A Schur complement for Rydberg atoms with blockade on two triangles that share a side

The bonds ⟨ij⟩ are 1–2, 1–3, 2–3, 2–4, 3–4. Each atom is 0 or 1 (excited, at energy δ), and bonded atoms are never both excited. Each allowed flip has amplitude −g. Enclose the lowest eigenvalue E₀ for
  (a) g = 1; δ = −3
  (b) g = 3; δ = 4
  (c) g = 1 on sites 1, 4 and 2 elsewhere; δ = −6
  (d) g = 2 on sites 1, 4 and 1 elsewhere; δ = 4 on sites 1, 4 and −4 elsewhere

Bounds, including intermediate ones, are rounded outwards (lower ones down, upper ones up). Percentages come from the rounded numbers as printed.

(a) No off-diagonal element is positive, so by Perron–Frobenius some ground state is nonnegative and has every symmetry. Up to the site permutations (1 4) and (2 3), the amplitudes (with their weights) are ψ₁ on 0000 (1), ψ₂ on 1000 (2), ψ₃ on 0100 (2), ψ₄ on 1001 (1). The weight w counts the configurations that share an amplitude. H is symmetric for the squared norm Σ wψ², and ⟨H⟩ = Σ wψ(Hψ)/Σ wψ². On the amplitudes, H acts as
  (Hψ)₁ = −2ψ₂ − 2ψ₃
  (Hψ)₂ = −ψ₁ − 3ψ₂ − ψ₄
  (Hψ)₃ = −ψ₁ − 3ψ₃
  (Hψ)₄ = −2ψ₂ − 6ψ₄

Single out ψ₄, which has the lowest diagonal entry. Call its index a, and write Hₐₖ for the coefficient of ψₖ in (Hψ)ₐ. The block Q of the other amplitudes has no positive off-diagonal element. So for any positive vector u, it exceeds the diagonal matrix of the ratios dₖ = (Qu)ₖ/uₖ by a sum of squares. Eliminating those amplitudes then proves H ≥ E, if E is below every dₖ and Σₖ HₐₖHₖₐ/(dₖ − E) ≤ Hₐₐ − E. With u = (1, …, 1) the ratios are −4, −4, −4, and E = −6.74 passes:
  2/(−4 + 6.74) ≤ 0.7300 ≤ −6 + 6.74 = 0.74.

With u = (1, 2, 1) the ratios are −6, −7/2, −4, and E = −6.64 passes:
  2/(−7/2 + 6.64) ≤ 0.6370 ≤ −6 + 6.64 = 0.64.

For an upper bound, ψ = (3, 9, 1, 29) has Hψ = (−20, −59, −6, −192) and ⟨H⟩ = (−60 − 1062 − 12 − 5568)/(9 + 162 + 2 + 841) = −1117/169 ≤ −6.6094. Second-order perturbation theory, Hₐₐ − Σₖ HₐₖHₖₐ/(Hₖₖ − Hₐₐ), gives −6 − 2/3 ≈ −6.667, provably too low.

Hence −6.64 ≤ E₀ ≤ −6.6094, a gap of 5.0% of the trial energy's depth below the best unsymmetrized configuration (at −6). Numerically (uncertified) E₀ ≈ −6.6098, so the lower bound has 99% of the slack.

(b) Now
  (Hψ)₁ = −6ψ₂ − 6ψ₃
  (Hψ)₂ = −3ψ₁ + 4ψ₂ − 3ψ₄
  (Hψ)₃ = −3ψ₁ + 4ψ₃
  (Hψ)₄ = −6ψ₂ + 8ψ₄

Single out ψ₁. With u = (1, …, 1) the ratios are 1, 4, 2, and E = −5 passes:
  18/(1 + 5) + 18/(4 + 5) ≤ 5.0000 ≤ 5.

With u = (5, 4, 3) the ratios are 11/5, 4, −2, and E = −4.69 passes:
  18/(11/5 + 4.69) + 18/(4 + 4.69) ≤ 4.6839 ≤ 4.69.

For an upper bound, ψ = (14, 6, 5, 3) has Hψ = (−66, −27, −22, −12) and ⟨H⟩ = (−924 − 324 − 220 − 36)/(196 + 72 + 50 + 9) = −1504/327 ≤ −4.5993. Second-order perturbation theory gives −9/2 − 9/2 = −9, provably too low.

Hence −4.69 ≤ E₀ ≤ −4.5993, a gap of 2.0% of the trial energy's depth below the best unsymmetrized configuration (at 0). Numerically E₀ ≈ −4.6018, so the lower bound has 97% of the slack.

(c) Now
  (Hψ)₁ = −2ψ₂ − 4ψ₃
  (Hψ)₂ = −ψ₁ − 6ψ₂ − ψ₄
  (Hψ)₃ = −2ψ₁ − 6ψ₃
  (Hψ)₄ = −2ψ₂ − 12ψ₄

Single out ψ₄. With u = (1, …, 1) the ratios are −6, −7, −8, and E = −12.38 passes:
  2/(−7 + 12.38) ≤ 0.3718 ≤ −12 + 12.38 = 0.38.

With u = (1, 2, 1) the ratios are −8, −13/2, −8, and E = −12.35 passes:
  2/(−13/2 + 12.35) ≤ 0.3419 ≤ −12 + 12.35 = 0.35.

For an upper bound, ψ = (1, 5, 0, 30) has Hψ = (−10, −61, −2, −370) and ⟨H⟩ = (−10 − 610 − 11100)/(1 + 50 + 900) ≤ −12.3238. Second-order perturbation theory gives −12 − 1/3 ≈ −12.333, within the bounds.

Hence −12.35 ≤ E₀ ≤ −12.3238, a gap of 8.1% of the trial energy's depth below the best unsymmetrized configuration (at −12). Numerically E₀ ≈ −12.3255, so the lower bound has 94% of the slack.

(d) Now
  (Hψ)₁ = −4ψ₂ − 2ψ₃
  (Hψ)₂ = −2ψ₁ + 4ψ₂ − 2ψ₄
  (Hψ)₃ = −ψ₁ − 4ψ₃
  (Hψ)₄ = −4ψ₂ + 8ψ₄

Single out ψ₃. With u = (1, …, 1) the ratios are −4, 0, 4, and E = −5.47 passes:
  2/(−4 + 5.47) ≤ 1.3606 ≤ −4 + 5.47 = 1.47.

With u = (7, 2, 1) the ratios are −8/7, −4, 0, and E = −4.59 passes:
  2/(−8/7 + 4.59) ≤ 0.5802 ≤ −4 + 4.59 = 0.59.

For an upper bound, ψ = (12, 3, 21, 1) has Hψ = (−54, −14, −96, −4) and ⟨H⟩ = (−648 − 84 − 4032 − 4)/(144 + 18 + 882 + 1) = −4768/1045 ≤ −4.5626. Second-order perturbation theory gives −4 − 1/2 = −4.5, provably too high.

Hence −4.59 ≤ E₀ ≤ −4.5626, a gap of 4.9% of the trial energy's depth below the best unsymmetrized configuration (at −4). Numerically E₀ ≈ −4.5628, so the lower bound has over 99% of the slack.